Weighted cluster bounds for the extended Hubbard model of polypyrrole

An infinite chain of C4H3N units is modelled by one π orbital on each of the sites A, B, C, D (carbon); E (NH). Each cell's bonds, with the far end's cell offset in brackets, are of four types:
  α: A–B, C–D, with t = 2.6
  β: B–C, with t = 2.2
  γ: D–A(1), with t = 2.2
  δ: A–E, D–E, with t = 2.1
Coordination numbers are 3 for A and D, and 2 for B, C and E.

  H = Σ_bonds [−t T_ij + V q_i q_j] + Σ_sites [(U/2) q_i² + ε q_i],

with T_ij = Σ_σ (c†_iσ c_jσ + h.c.) and q_i = n_i − Z_i. Here V = 5 and U = 11; ε = 0, Z = 1 on A, B, C and D; ε = −1, Z = 2 on E. Energies are in eV. There are n = 6/5 electrons per site, or 6 per cell, and e is the ground-state energy per site. How well do clusters of 2 to 7 sites bound e from below?

Bounds are rounded outwards (lower ones down, upper ones up), and levels are rounded down unless marked “about”. Unless stated otherwise, gaps and percentages come from the printed numbers.

Single bonds. Sharing each site's terms equally among its bonds writes H − μ Σ q_i, with μ = 9, as a sum of two-site operators h.
  α, 2 per cell (1 = A, 2 = B): h = −2.6 T_12 + 5 q_1 q_2 + (11/6) q_1² + 2.75 q_2² − 3 q_1 − 4.5 q_2. With N = 0 to 4 electrons the lowest levels are 205/12, 3.1746, −5.6410, −4.0747 and 25/12.
  β, 1 per cell (1 = B, 2 = C): h = −2.2 T_12 + 5 q_1 q_2 + 2.75(q_1² + q_2²) − 4.5(q_1 + q_2). The levels are 19.5, 5.05, −4.1571, −3.95 and 1.5.
  γ, 1 per cell (1 = D, 2 = A): h = −2.2 T_12 + 5 q_1 q_2 + (11/6)(q_1² + q_2²) − 3(q_1 + q_2). The levels are 44/3, 79/30, −2/3 − (2/15)√1114 ≥ −5.1169, −101/30 and 8/3.
  δ, 2 per cell (1 = A, 2 = E): h = −2.1 T_12 + 5 q_1 q_2 + (11/6) q_1² + 2.75 q_2² − 3 q_1 − 5 q_2. The levels are 215/6, 16.5845, 2.5936, −1.4527 and −7/6.
A cell has ⟨Σ q_i⟩ = 0, so e ≥ [2 × (−5.641) − 4.1571 − 5.1169 + 2 × (−1.4527)]/5 ≥ −4.6923.

Upper bounds come from trial states. Uncorrelated sites, filled at random so as to minimize just the on-site terms, have energy 0. A Hartree–Fock state (local spins up to 0.26, hardly any net spin) gives e ≤ −1.4842. Matrix-product states of bond dimension 16, 40 and 100 give e ≤ −1.7542, −1.7629 and −1.7632. A gap is the distance from a lower bound to −1.7632, relative to the energy 1.7632 gained over the uncorrelated sites.

Anderson's clusters. Averaging a ground state over the lattice's symmetries keeps its energy and gives equivalent terms equal means. The equivalent sites are A ~ D and B ~ C. So if a cluster operator h has the same total coefficient, for each type of term, as one cell of H − μ Σ q_i, then 5e = ⟨h⟩, which is at least the lowest level λ of h over all sectors of particle number and Sᶻ. Each bound has its own best μ, and a cluster's means refer to a mixture of the lowest states of h with the right density. Several clusters (I, II, …) may share h, and then their λ add. In equal sharing, each of them counts once for every symmetric copy that it has per cell. The table gives the lower bound on e when each total is shared equally, and when the shares are optimized. Sites are named by position, so B1 is site B of cell 1.
row | sites | shape | bonds | largest sector | equal weights | optimized | gap | seconds
(a) | A0 B0 C0; D0 E0 A1; C0 D0 A1 | path; path; path | 1α 1β; 1γ 1δ; 1α 1γ | 9 | −3.1491 | −2.7116 | 54% | 0.5
(b) | A0 B0 C0; D0 E0 A1; A0 D0 E0 | path; path; path | 1α 1β; 1γ 1δ; 2δ | 9 | −3.6912 | −2.9188 | 66% | 0.3
(c) | C0 D0 E0 A1; A0 B0 C0 D0; A0 B0 D0 E0 | star; path; path | 1α 1γ 1δ; 2α 1β; 1α 2δ | 36 | −2.9444 | −2.1520 | 22% | 0.8
(d) | B0 C0 D0 E0 A1; A0 B0 C0 D0 E0 | tree; 5-ring | 1α 1β 1γ 1δ; 2α 1β 2δ | 100 | −2.4892 | −2.1162 | 20% | 0.8
(e) | A0 B0 C0 D0 E0 A1 | 5-ring, one dangling site | 2α 1β 1γ 2δ | 400 | −2.0926 | −1.8876 | 7.1% | 0.8
(f) | A0 B0 C0 D0 E0 A1 B1 | 5-ring, two dangling sites | 3α 1β 1γ 2δ | 1225 | −2.1028 | −1.8848 | 6.9% | 3
(g) | D0 A1 B1 C1 D1 E1 A2 | 5-ring, two dangling sites | 2α 1β 2γ 2δ | 1225 | −2.1015 | −1.8655 | 5.8% | 1
With equal weights (f) and (g) each lose to some smaller cluster. Optimized, (e) with 6 sites beats every equal-weight row.

Number the sites as listed, from 1. Row (b) has bonds α 12, β 23 in I, γ 13, δ 12 in II and δ 13 23 in III. Its optimized weights, at μ = 1.89, round to
  h on I = −5.2 T_12 − 2.2 T_23 + 4.4 q_1² + 10.24 q_2² + 0.76 q_3² + 10 q_1 q_2 + 5 q_2 q_3 − 4.05 q_1 − 4.07 q_2 + 0.29 q_3.
  h on II = −2.2 T_13 − 2.47 T_12 + 5.75 q_1² + 0.73 q_3² + 1.1 q_2² + 5 q_1 q_3 + 3.92 q_1 q_2 − 1.14 q_2 − 0.71 q_1 + 0.45 q_3.
  h on III = −1.73(T_13 + T_23)/2 + 0.12(q_1² + q_2²)/2 + 4.4 q_3² + 6.08(q_1 q_3 + q_2 q_3)/2 − 1.75 q_3 + 0.53(q_1 + q_2)/2.
With 0, 1, 2, … electrons the lowest levels are about 38.23, 6.67, −9.060, −9.066, −9.073, −0.93, 22.57 on I; 26.26, 6.12, −4.13, −4.812, −4.807, −0.34, 11.22 on II; 32.85, 11.72, −0.723, −0.66, −0.719, −0.717, 0.65 on III. The proved minima give e ≥ [−9.0735 − 4.8123 − 0.7228]/5 ≥ −2.9218. A separate certificate, not shown, has less rounded coefficients, and its own minima over all particle numbers give −2.9188.

Row (e) has bonds α 12 34, β 23, γ 46, δ 15 45. Its optimized weights, at μ = 0.8, round to
  h = −1.03 T_12 − 4.17 T_34 − 2.2 T_23 − 2.2 T_46 − 1.29 T_15 − 2.91 T_45 + 0.94 q_1² + 9.39 q_4² + 0.67 q_6² + 4.5 q_2² + 6.5 q_3² + 5.5 q_5² + 2.94 q_1 q_2 + 7.06 q_3 q_4 + 5 q_2 q_3 + 5 q_4 q_6 + 2.54 q_1 q_5 + 7.46 q_4 q_5 − 1.8 q_5 − 0.01 q_1 − 1.16 q_4 − 0.43 q_6 − 0.61 q_2 − 0.99 q_3.
The levels are about 90.80, 51.47, 26.21, 11.24, 0.22, −6.47, −9.436, −9.438, −9.438, −6.72, 0.61, 14.91, 38.80. The proved minimum gives e ≥ −9.4382/5 ≥ −1.8877. A separate certificate with less rounded coefficients gives −1.8876.

Row (g) has bonds α 23 45, β 34, γ 12 57, δ 26 56. In its certificate, at μ = 1.28, h is the sum over rows of the coefficient times the average of the operators.
operators | equal share | mean at equal shares (uncertified) | optimized coefficient, rounded
q_i² on A and D, total 11:
  q_1², q_7² | 1/2 | 0.05 | 1.04
  q_2², q_5² | 1/2 | 0.44 | 9.96
q_i on A and D, total −2.56:
  q_1, q_7 | 1/2 | 0.00004 | −1.03
  q_2, q_5 | 1/2 | −0.00004 | −1.53
The terms that leave no choice add −5.2(T_23 + T_45)/2 − 2.2 T_34 − 2.2(T_12 + T_57)/2 − 4.2(T_26 + T_56)/2 + 11(q_3² + q_4²)/2 + 5.5 q_6² + 10(q_2 q_3 + q_4 q_5)/2 + 5 q_3 q_4 + 5(q_1 q_2 + q_5 q_7)/2 + 10(q_2 q_6 + q_5 q_6)/2 − 2.28 q_6 − 2.56(q_3 + q_4)/2.
The levels are about 93.68, 63.50, 40.13, 21.94, 8.27, −1.71, −7.50, −8.54, −9.328, −9.326, −9.00, −3.34, 5.69, 19.29, 36.88. The proved minimum gives e ≥ −9.3276/5 ≥ −1.8656. A separate certificate with less rounded coefficients gives −1.8655. Equal weights let ⟨q_2²⟩ exceed ⟨q_1²⟩ by 0.39, and the optimum brings both to about 0.40.

Reweighting (g) gains 0.2360, or 70% of its gap at equal weights. By the unrounded bounds of separate runs, reweighting only q_i² gives over 99% of that gain and only q_i gives under 1%.

The gap 0.1023 of (g) splits among the terms of H by the difference of their uncertified means:
term | coefficient per site | mean in the bound | in the best trial state | part of the gap
T_ij on α bonds | −1.04 | 1.3541 | 1.4992 | −0.151
T_ij on β bonds | −0.44 | 1.0374 | 0.8246 | 0.094
T_ij on γ bonds | −0.44 | 0.9798 | 0.5534 | 0.188
T_ij on δ bonds | −0.84 | 0.5884 | 0.6082 | −0.017
q_i² on A and D | 2.2 | 0.4025 | 0.3695 | −0.073
q_i² on B and C | 2.2 | 0.3817 | 0.3524 | −0.064
q_i² on E | 1.1 | 0.1599 | 0.1770 | 0.019
q_i q_j on α bonds | 2 | −0.2445 | −0.2474 | −0.006
q_i q_j on β bonds | 1 | −0.1893 | −0.1384 | 0.051
q_i q_j on γ bonds | 1 | −0.1852 | −0.1039 | 0.081
q_i q_j on δ bonds | 2 | −0.0718 | −0.0833 | −0.023
q_i on E | −0.2 | −0.1537 | −0.1694 | 0.003

Result: −1.8655 ≤ e ≤ −1.7632 eV, a gap of 5.8%. The lower bound comes from the separate certificate for row (g). The best mean-field energy found, −1.4842, is too high by 0.2790 to 0.3813.